Uncertainty principles compared for a sextic potential in three dimensions

(a) A particle in three dimensions has H = −∇² + V with V = r⁶/4 + 2r⁴ + r²/4 (ħ²/2m = 1). E₀ is its lowest energy with angular momentum ℓ = 1. Find which inequalities for the kinetic energy T bound E₀, and how well.
(b) As in (a), with V = r⁶/2 + 2r⁴ + r²/4.

Bounds are rounded outwards (lower ones down, upper ones up). Gaps and percentages come from the rounded numbers as printed.

(a) Writing ψ = rYf(r), with Y a spherical harmonic, makes f a radial function in 5 dimensions, with ∇²f = f″ + 4f′/r and weight r⁴.

The radial field r^q has divergence (q + 4)r^(q − 1), so Cauchy–Schwarz gives 4T⟨r^(2q)⟩ ≥ (q + 4)²⟨r^(q − 1)⟩². The power means ⟨r^k⟩^(1/k) grow with k.

Hardy, q = −1. T ≥ (9/4)⟨1/r²⟩, so H ≥ U = r⁶/4 + 2r⁴ + r²/4 + 9/(4r²), and
  r²(U − 35/8) = r⁸/4 + 2r⁶ + r⁴/4 − 35r²/8 + 9/4 = (r² − 3/4)²(r⁴/4 + 19r²/8 + 7079/2112) + (169/528)(r² − 111/104)² ≥ 0
gives E₀ ≥ 35/8 > 4.37.

Coulomb, q = 0. With s = 1/⟨1/r⟩, T ≥ 4/s², while ⟨r⁶⟩ ≥ s⁶, ⟨r⁴⟩ ≥ s⁴ and ⟨r²⟩ ≥ s². So ⟨H⟩ ≥ F = s⁶/4 + 2s⁴ + s²/4 + 4/s², and
  s²(F − 32/5) = s⁸/4 + 2s⁶ + s⁴/4 − 32s²/5 + 4 = s²(s² − 1)²(s²/4 + 5/2) + 5(s² − 89/100)² + 79/2000 ≥ 0
gives E₀ ≥ 32/5 = 6.4.

Heisenberg, q = 1. With s = √⟨r²⟩, T ≥ 25/(4s²), while ⟨r⁶⟩ ≥ s⁶, ⟨r⁴⟩ ≥ s⁴ and ⟨r²⟩ = s². So ⟨H⟩ ≥ F = s⁶/4 + 2s⁴ + s²/4 + 25/(4s²), and
  s²(F − 26/3) = s⁸/4 + 2s⁶ + s⁴/4 − 26s²/3 + 25/4 = s²(s² − 1)²(s²/4 + 5/2) + 5(s² − 67/60)² + 11/720 ≥ 0
gives E₀ ≥ 26/3 > 8.66.

Upper bound. The mean energy of any trial state is at least E₀. The state f = e^(−ar²/2) has ⟨rⁿ⁺²⟩/⟨rⁿ⟩ = (n + 5)/(2a), and kinetic energy 5a/2. So ⟨H⟩ = 5a/2 + 315/(32a³) + 35/(2a²) + 5/(8a), which has a minimum near a = 2.67, and a = 5/2 gives E₀ ≤ 25/4 + 63/100 + 14/5 + 1/4 = 993/100 = 9.93.

A more flexible state does better. Take f = (1 + r²)φ with φ = e^(−7r²/4), so that f′/φ = −7r³/2 − 3r/2. Averaging over the normalized φ², ⟨rⁿ⁺²⟩/⟨rⁿ⟩ = (n + 5)/7, so ⟨r²⟩ = 5/7, ⟨r⁴⟩ = 5/7, ⟨r⁶⟩ = 45/49, ⟨r⁸⟩ = 495/343 and ⟨r¹⁰⟩ = 6435/2401. Then
  norm = ⟨r⁴ + 2r² + 1⟩ = 5/7 + 10/7 + 1 = 22/7
  kinetic = ⟨49r⁶/4 + 21r⁴/2 + 9r²/4⟩ = 45/4 + 15/2 + 45/28 = 285/14
  potential = ⟨r¹⁰/4 + 5r⁸/2 + 9r⁶/2 + 5r⁴/2 + r²/4⟩ = 6435/9604 + 2475/686 + 405/98 + 25/14 + 5/28 = 24910/2401
and E₀ ≤ (285/14 + 24910/2401)/(22/7) < 9.78.

So 8.66 ≤ E₀ ≤ 9.78, a gap of 11% of the height above the bottom of the well. Numerically (uncertified) E₀ ≈ 9.761. On the same scale the lower bounds 4.37, 6.40 and 8.66 miss it by 55%, 34% and 11%, and the upper bounds 9.93 and 9.78 by 1.7% and 0.19%.

(b) Hardy, q = −1. T ≥ (9/4)⟨1/r²⟩, so H ≥ U = r⁶/2 + 2r⁴ + r²/4 + 9/(4r²), and
  r²(U − 9/2) = r⁸/2 + 2r⁶ + r⁴/4 − 9r²/2 + 9/4 = (1/2)(r⁴ + 2r² − 2)² + (1/4)(r² − 1)² ≥ 0
gives E₀ ≥ 9/2 = 4.5.

Coulomb, q = 0. With s = 1/⟨1/r⟩, T ≥ 4/s², while ⟨r⁶⟩ ≥ s⁶, ⟨r⁴⟩ ≥ s⁴ and ⟨r²⟩ ≥ s². So ⟨H⟩ ≥ F = s⁶/2 + 2s⁴ + s²/4 + 4/s², and
  s²(F − 79/12) = s⁸/2 + 2s⁶ + s⁴/4 − 79s²/12 + 4 = s²(s² − 1)²(s²/2 + 3) + (23/4)(s² − 5/6)² + 1/144 ≥ 0
gives E₀ ≥ 79/12 > 6.583.

Heisenberg, q = 1. With s = √⟨r²⟩, T ≥ 25/(4s²), while ⟨r⁶⟩ ≥ s⁶, ⟨r⁴⟩ ≥ s⁴ and ⟨r²⟩ = s². So ⟨H⟩ ≥ F = s⁶/2 + 2s⁴ + s²/4 + 25/(4s²), and
  s²(F − 269/30) = s⁸/2 + 2s⁶ + s⁴/4 − 269s²/30 + 25/4 = (s² − 1)²(s⁴/2 + 3s² + 247/60) + (49/30)(s² − 8/7)² ≥ 0
gives E₀ ≥ 269/30 > 8.966.

Upper bound. The state f = e^(−ar²/2) has ⟨rⁿ⁺²⟩/⟨rⁿ⟩ = (n + 5)/(2a), and kinetic energy 5a/2. So ⟨H⟩ = 5a/2 + 315/(16a³) + 35/(2a²) + 5/(8a), which has a minimum near a = 2.84, and a = 3 gives E₀ ≤ 15/2 + 35/48 + 35/18 + 5/24 = 1495/144 < 10.382.

A more flexible state does better. Take f = (1 + 5r²/4)φ with φ = e^(−15r²/8), so that f′/φ = −75r³/16 − 5r/4. Averaging over the normalized φ², ⟨rⁿ⁺²⟩/⟨rⁿ⟩ = 2(n + 5)/15, so ⟨r²⟩ = 2/3, ⟨r⁴⟩ = 28/45, ⟨r⁶⟩ = 56/75, ⟨r⁸⟩ = 1232/1125 and ⟨r¹⁰⟩ = 32032/16875. Then
  norm = ⟨25r⁴/16 + 5r²/2 + 1⟩ = 35/36 + 5/3 + 1 = 131/36
  kinetic = ⟨5625r⁶/256 + 375r⁴/32 + 25r²/16⟩ = 525/32 + 175/24 + 25/24 = 2375/96
  potential = ⟨25r¹⁰/32 + 35r⁸/8 + 377r⁶/64 + 21r⁴/8 + r²/4⟩ = 1001/675 + 1078/225 + 2639/600 + 49/30 + 1/6 = 67351/5400
and E₀ ≤ (2375/96 + 67351/5400)/(131/36) < 10.227.

So 8.966 ≤ E₀ ≤ 10.227, a gap of 12% of the height above the bottom of the well. Numerically (uncertified) E₀ ≈ 10.1975. On the same scale the lower bounds 4.500, 6.583 and 8.966 miss it by 56%, 35% and 12%, and the upper bounds 10.382 and 10.227 by 1.8% and 0.29%.